Six s and d bosons between the U(5), O(6) and SU(3) limits: the lowest L = 0 level

In the interacting boson model of a nucleus, six bosons occupy one s and five d states. With n_d the number of d bosons, d̃_m = (−1)^m d_(−m) and T_k = [d† × d̃] coupled to rank k,
H = 30 n_d − Q·Q + 2 T₄·T₄, Q = d†s + s†d̃ − 0.4 (√7/2) T₂,
in units of the quadrupole strength. Bound E, the lowest energy with angular momentum L = 0.

After allowing for any numerical error, bounds are rounded outwards (lower ones down, upper ones up), and gaps come from the printed numbers. In the pair matrices, diagonal elements are rounded down, and the others away from zero.

Q = 0.6 Q′ + 0.4 Q″ mixes generators of O(6) and SU(3), so Q·Q = 0.6 Q′·Q′ + 0.4 Q″·Q″ − 0.42 T₂·T₂. In the labels σ of O(6) and τ of O(5), Q′·Q′ = σ(σ + 4) − τ(τ + 3), while Q″·Q″ = C/2 − 3L(L + 1)/8 with the SU(3) Casimir C = λ² + μ² + λμ + 3λ + 3μ, and T₂·T₂ = [4n_d(n_d + 5) − 4τ(τ + 3) + L(L + 1)]/14. Also T₄·T₄ = 18n_d(n_d + 5)/35 − [3τ(τ + 3) + L(L + 1)]/14. So at L = 0, H = f − 0.6 σ(σ + 4) − 0.2 C, with f = (1251/35) n_d + (201/175) n_d² + (9/175) τ(τ + 3), and E is at least the sum of the parts' minima. This L allows τ = 0, 3, 6 with n_d = τ, τ + 2, …, and f is least at n_d = 0, τ = 0. With σ ≤ 6 and C ≤ 12·15 (at λ = 12, μ = 0), E ≥ 0 − 36 − 36 ≥ −72.00. The first two parts both conserve τ, and together are tridiagonal in n_d, since σ(σ + 4) = 6·10 − P†P with P = d̃·d̃ − s². At τ = 0 the diagonal is (−18, 53.28, 25086/175, 44136/175) and the off-diagonal −0.6·(√300, √336, √108), with no eigenvalue below −19.50. Next, τ = 3 has none below 85.61 and τ = 6 none below 222.58. So E ≥ −19.50 − 36 ≥ −55.50.

H is also a sum over 15 pairs, once one-body terms are shared among 5 partners. On the pair states (s², d²) of spin 0, (sd, d²) of spin 2 and d² of spin 4, the pair Hamiltonian, rounded so that its lowest eigenvalues can only fall, is [−2, −4.4722; −4.4722, 19.568], [3.464, 1.4967; 1.4967, 15.1051] and 12.8251, with lowest eigenvalues ≥ −2.8906, 3.2746 and 12.8251. So E ≥ 15·(−2.8906) ≥ −43.36. Fixing ⟨L·L⟩ = 0 gives −38.27. That optimum is no state, since its unrounded moments give ⟨T₃·T₃⟩ ≈ −0.34.

Squares of one-body operators can't be negative, so they can be subtracted from H first, as can any multiple of L·L, which vanishes in this sector. The best choice, rounded, is O₁†·O₁ + 0.509 T₃·T₃ + 1.2888 L·L, with O₁ = −0.266 d†s + 1.796 s†d̃ + 0.165 (√7/2) T₂. The pair matrices become [−2.1416, −2.3357; −2.3357, 31.676], [−2.2469, 1.0244; 1.0244, 17.3564] and −2.3018, with lowest eigenvalues ≥ −2.3022, −2.3003 and −2.3018. So E ≥ 15·(−2.3022) ≥ −34.54. Unrounded, the bound is −34.53. Reoptimized, it falls to −36.02 without the squares of rank 2 and −34.54 without T₃·T₃, while any other one kind can be left out to these digits.

The lowest L = 0 states of the three symmetry limits, and diagonalization (48 states), give upper bounds. The relaxations' moments are uncertified.
source | bound on E | ⟨n_d⟩ | ⟨n_d²⟩ | ⟨Q·Q⟩ | ⟨T₄·T₄⟩
U(5) vibrator | ≤ −29.99 | 0 | 0 | 30.00 | 0
O(6) γ-soft rotor | ≤ 20.55 | 2.14 | 6.43 | 61.37 | 8.82
SU(3) rotor | ≤ 78.22 | 3.64 | 14.81 | 62.05 | 15.58
diagonalization | ≤ −34.47 | 0.13 | 0.27 | 39.31 | 0.47
with squares (30 ms) | ≥ −34.53 | 0.13 | 0.28 | 39.53 | 0.49
pairs and L·L (20 ms) | ≥ −38.27 | 0.17 | 1.02 | 45.58 | 1.11
So −34.53 ≤ E ≤ −34.47, with the lower bound from the unrounded squares, which aren't printed. Relative to the quadrupole energy 39.31, the gaps are 95% for the separate Casimirs, 53% for the tridiagonal bound, 9.7% for pairs with ⟨L·L⟩ fixed and 0.15% with squares.

Two lower bounds and the upper bound, for even L up to 8:
L | tridiagonal | with squares | E ≤
0 | −55.50 | −34.53 | −34.47
2 | −23.92 | −26.58 | −6.69
4 | 11.68 | −7.84 | 25.26
6 | 51.17 | 23.83 | 61.26
8 | 94.49 | 68.18 | 101.17
E(2) − E(0) lies between 10.55 and 27.84, and the ratio [E(4) − E(0)]/[E(2) − E(0)] between 1.65 and 5.67.